Consistent marginals for the spin-1 Heisenberg J₁–J₂ chain with three-site exchange

Each site n ∈ ℤ has a spin Sₙ of length 1 (ħ = 1), and

H = Σₙ [Sₙ·Sₙ₊₁ + 0.5 Sₙ·Sₙ₊₂ − 0.1 {Sₙ·Sₙ₊₁, Sₙ₊₁·Sₙ₊₂}],

where braces are an anticommutator. Bound the ground-state energy per site, e, by requiring a cluster's density matrix to look translation invariant.

Gaps and percentages come from the printed, rounded numbers.

On S₁…S₄, sharing each term equally among its copies gives

K = (1/3) (S₁·S₂ + S₂·S₃ + S₃·S₄) + (1/4) (S₁·S₃ + S₂·S₄) − (1/20) ({S₁·S₂, S₂·S₃} + {S₂·S₃, S₃·S₄}),

whose translates add up to H. The lowest sectors of K begin at −1.432 for total spin 0 (3 multiplets), −1.5166 for 1 (6) and −0.763 for 2 (6). So e ≥ −1.5166 (bounds are verified and rounded outwards). Averaged over translations, the true state has the same reduced density matrix (marginal) on S₁S₂S₃ and S₂S₃S₄, and minimizing ⟨K⟩ under that condition raises the bound to −1.5. To see what matters, each row below requires one more operator to have the same mean on all its copies in the cluster. Each was picked for its gain and simplicity, from up to 13 tried at that step.

operator | copies' means in the previous optimal density matrix | e ≥ | part of the full gain so far
(Sₙ·Sₙ₊₁)² | 1.81, 1.51, 1.81 | −1.5006 | 96%
Sₙ·Sₙ₊₁ | −1.252, −1.256, −1.252 | −1.5 | 100%

The multipliers of these conditions add terms that cancel between translates. Rounded, they give the certificate

K′ = 0.45 S₁·S₂ + 0.1 S₂·S₃ + 0.45 S₃·S₄ + 0.25 S₁·S₃ + 0.25 S₂·S₄ − 0.05 {S₁·S₂, S₂·S₃} − 0.05 {S₂·S₃, S₃·S₄} + 0.08 (S₁·S₂)² − 0.16 (S₂·S₃)² + 0.08 (S₃·S₄)².

The lowest sectors of K′ begin at −1.470 for total spin 0, −1.5 for 1 and −0.877 for 2. So e ≥ −1.5.

On S₁…S₅, equal shares give −1.5233, and equal marginals on S₁…S₄ and S₂…S₅ give −1.4908.

operator | copies' means in the previous optimal density matrix | e ≥ | part of the full gain so far
Sₙ·Sₙ₊₁ | −1.39, −1.13, −1.13, −1.39 | −1.4913 | 98%

Rounded, the multipliers of these conditions give

K″ = 0.125 S₁·S₂ + 0.375 S₂·S₃ + 0.375 S₃·S₄ + 0.125 S₄·S₅ + 0.1875 S₁·S₃ + 0.125 S₂·S₄ + 0.1875 S₃·S₅ − 0.0375 {S₁·S₂, S₂·S₃} − 0.025 {S₂·S₃, S₃·S₄} − 0.0375 {S₃·S₄, S₄·S₅}.

The lowest sectors of K″ begin at −1.4908 for total spin 0, −1.477 for 1 and −1.217 for 2. So e ≥ −1.4908. This beats the last row, because rounding has also made the shares of Sₙ·Sₙ₊₂ and {Sₙ·Sₙ₊₁, Sₙ₊₁·Sₙ₊₂} unequal.

Matrix-product states of bond dimension χ give e ≤ −1.4666 (χ = 2), −1.4685 (χ = 4), −1.4714 (χ = 8) and −1.4721 (χ = 16 to 32). The best product state found has −0.7579, so the correlation energy is about 0.7142. The table's three lower bounds impose no condition, equal means for the terms of H, and equal marginals. The gap from the third to −1.4721 is given relative to the correlation energy.

cluster | states | no condition | terms of H | marginals | gap | time
S₁S₂S₃ | 27 | −1.7 | −1.7 | −1.7 | 32% | 0.05 s
S₁…S₄ | 81 | −1.5166 | −1.50301 | −1.5 | 3.9% | 0.09 s
S₁…S₅ | 243 | −1.5233 | −1.4908 | −1.4908 | 2.6% | 0.1 s
S₁…S₆ | 729 | −1.490 | −1.4757 | −1.4737 | 0.22% | 0.3 s
S₁…S₇ | 2187 | −1.486 | −1.4737 | −1.4733 | 0.17% | 3 s

Hence −1.4733 ≤ e ≤ −1.4721. The lower bound comes from the marginals on S₁…S₇, by a separate certificate that is not printed. On S₁…S₇, operators outside H close 25% of the gap left at −1.4737.

uncertified mean | optimum on 4 spins | on 7 | trial state
Sₙ·Sₙ₊₁ | −1.250 | −1.293 | −1.300
Sₙ·Sₙ₊₂ | 0.146 | 0.326 | 0.346
{Sₙ·Sₙ₊₁, Sₙ₊₁·Sₙ₊₂} | 3.232 | 3.429 | 3.456
(Sₙ·Sₙ₊₁)² | 1.762 | 1.893 | 1.909

The optimum has entropy 1.58 bits on S₁…S₄ but 2.01 on S₁S₂S₃, a drop that no translation-invariant state can have. On S₁…S₇ the drop is 0.43 bits.

With coefficient g on O = {Sₙ·Sₙ₊₁, Sₙ₊₁·Sₙ₊₂}, equal marginals within S₁…S₆ and freshly optimized trial states with χ ≤ 16 give:

g | e ≥ | e ≤ | product state | gap | ⟨O⟩ at the optimum | in the trial state
−0.05 | −1.3064 | −1.3017 | −0.7445 | 0.84% | 3.204 | 3.346
−0.1 | −1.4737 | −1.4721 | −0.7579 | 0.22% | 3.437 | 3.457
−0.15 | −1.6476 | −1.6464 | −0.8048 | 0.14% | 3.505 | 3.508
−0.2 | −1.82338 | −1.82264 | −0.90000 | 0.080% | 3.526 | 3.538
−0.3 | −2.1810 | −2.1780 | −1.1000 | 0.28% | 3.629 | 3.568